The order of the levels of a Martin-type power law for bottomonium

In the continuum in three dimensions, H = −0.2∇² + V(r), in GeV and GeV⁻¹, for two quarks of mass 5, with V(r) = 7r^(1/10) − 8. A level's label starts with its number of radial nodes plus one. In what order do the lowest levels come, and how short a proof does each step have?

Bounds are rounded outwards (lower ones down, upper ones up), and each staircase's heights away from the curve that it bounds, sometimes with an extra margin. Gaps between levels come from the printed numbers.

At a fixed energy ε, w = √r times the radial function obeys w″ = Qw in the variable ln r, with Q = (ℓ + ½)² + 5r²(V − ε). By Sturm's theorem its zeros count the sector's levels below ε, and raising Q can only remove zeros. So a staircase above Q can prove that one level is below ε, and a staircase below Q that the next is above. The table lists consecutive levels from a validated integration, with the running number of states, not counting spin. It then gives the uncertified kinetic energy, the gap to the next level, between the middles of their intervals and relative to the lower one's kinetic energy, a separating ε, and the fewest steps found for the two staircases, with at most 60 each and round radii.

level | E between | states | ⟨T⟩ | gap | ε | steps
1s | −0.6972 and −0.6971 | 1 | 0.348 | 121% | −0.4 | 5 + 3
1p | −0.2749 and −0.2748 | 4 | 0.368 | 44% | −0.19 | 9 + 14
2s | −0.1126 and −0.1125 | 5 | 0.376 | 30% | −0.03 | 16 + 11
1d | 0.0019 and 0.0020 | 10 | 0.381 | 30% | 0.04 | 14 + 10
2p | 0.1146 and 0.1147 | 13 | 0.386 | 25% | 0.18 | 15 + 9
1f | 0.2100 and 0.2101 | 20 | 0.391 | 4.6% | – | none found
3s | 0.2279 and 0.2280 | 21 | 0.392 | 18% | 0.26 | 49 + 17
2d | 0.2970 and 0.2971 | 26 | 0.395 | 20% | 0.34 | 18 + 5
1g | 0.3776 and 0.3777 | 35 | 0.399 | – | – | –

Two of these pairs of staircases are written out below. On a step of height ±k², let a be k times its length in ln r. Then y = w′/w becomes k(y + k tanh a)/(k + y tanh a) for +k², and k(y − k tan a)/(k + y tan a) for −k². A finite first step starts w at y = k, and the last step adds a zero if it's entered with y < −k. A wall is an infinitely high step, which starts w at zero or ends the count. Each row gives the radius where a step ends, its height (proved in interval arithmetic), a, the new y and the zeros so far. The proof itself uses unrounded a and y.

For 1d < 0.04, Q = 6.25 − 40.2r² + 35r^(21/10), and a staircase above Q must give at least one zero:
r | height | a | y | zeros
0.76 | 6.26 | – | 2.502 | 0
1.05 | 2.7 | 0.5311 | 1.897 | 0
1.25 | 0.71 | 0.1469 | 1.520 | 0
1.45 | −0.64 | 0.1187 | 1.162 | 0
1.65 | −1.89 | 0.1776 | 0.7943 | 0
1.85 | −3.01 | 0.1985 | 0.4078 | 0
2.1 | −3.94 | 0.2516 | −0.09730 | 0
2.8 | −4.75 | 0.6270 | −1.732 | 0
3.1 | −3.43 | 0.1885 | −2.539 | 0
3.5 | −0.22 | 0.05692 | −3.710 | 0
3.9 | 4.78 | 0.2366 | −5.284 | 0
4.5 | 15.99 | 0.5722 | −10.15 | 0
6.1 | 70.9 | 2.562 | 9.568 | 1
∞ | wall | – | – | 1

For 2p > 0.04, Q = 2.25 − 40.2r² + 35r^(21/10), and a staircase below Q must give at most one zero:
r | height | a | y | zeros
0.41 | 0.87 | – | 0.9327 | 0
0.6 | −0.25 | 0.1904 | 0.6152 | 0
0.77 | −1.37 | 0.2920 | 0.2275 | 0
0.94 | −2.54 | 0.3179 | −0.2837 | 0
1.15 | −3.98 | 0.4023 | −1.205 | 0
1.45 | −5.9 | 0.5630 | −3.988 | 0
3.3 | −9.27 | 2.504 | −0.8786 | 1
3.9 | −6.05 | 0.4109 | −2.310 | 1
4.7 | 0.77 | 0.1637 | −3.783 | 1
∞ | 16.78 | – | k ≈ 4.096 | 1

For 2p < 0.18, Q = 2.25 − 40.9r² + 35r^(21/10), and a staircase above Q must give at least two zeros:
r | height | a | y | zeros
0.42 | 2.3 | – | 1.517 | 0
0.63 | 0.7 | 0.3392 | 1.124 | 0
0.76 | −0.7 | 0.1570 | 0.8178 | 0
0.91 | −1.7 | 0.2349 | 0.4398 | 0
1.05 | −2.9 | 0.2437 | 0.01543 | 0
1.2 | −4 | 0.2671 | −0.5306 | 0
1.4 | −5.3 | 0.3549 | −1.513 | 0
2.3 | −6.9 | 1.304 | 10.04 | 1
3.5 | −12.8 | 1.502 | −1.004 | 1
3.9 | −9.8 | 0.3388 | −2.375 | 1
4.3 | −5.2 | 0.2226 | −3.784 | 1
4.8 | 3.3 | 0.1998 | −5.813 | 1
5.5 | 20.6 | 0.6179 | −11.21 | 1
7.2 | 92.4 | 2.589 | 11.14 | 2
∞ | wall | – | – | 2

For 1f > 0.18, Q = 12.25 − 40.9r² + 35r^(21/10), and a staircase below Q must give no zeros:
r | height | a | y | zeros
1.3 | 3.85 | – | 1.962 | 0
1.65 | 1.08 | 0.2478 | 1.518 | 0
1.95 | −1 | 0.1671 | 1.075 | 0
2.3 | −2.88 | 0.2801 | 0.4960 | 0
3.7 | −4.31 | 0.9870 | −1.944 | 0
4.2 | −1.55 | 0.1578 | −2.850 | 0
4.8 | 3.44 | 0.2477 | −3.827 | 0
5.9 | 13.26 | 0.7514 | −4.557 | 0
∞ | 43.5 | – | k ≈ 6.595 | 0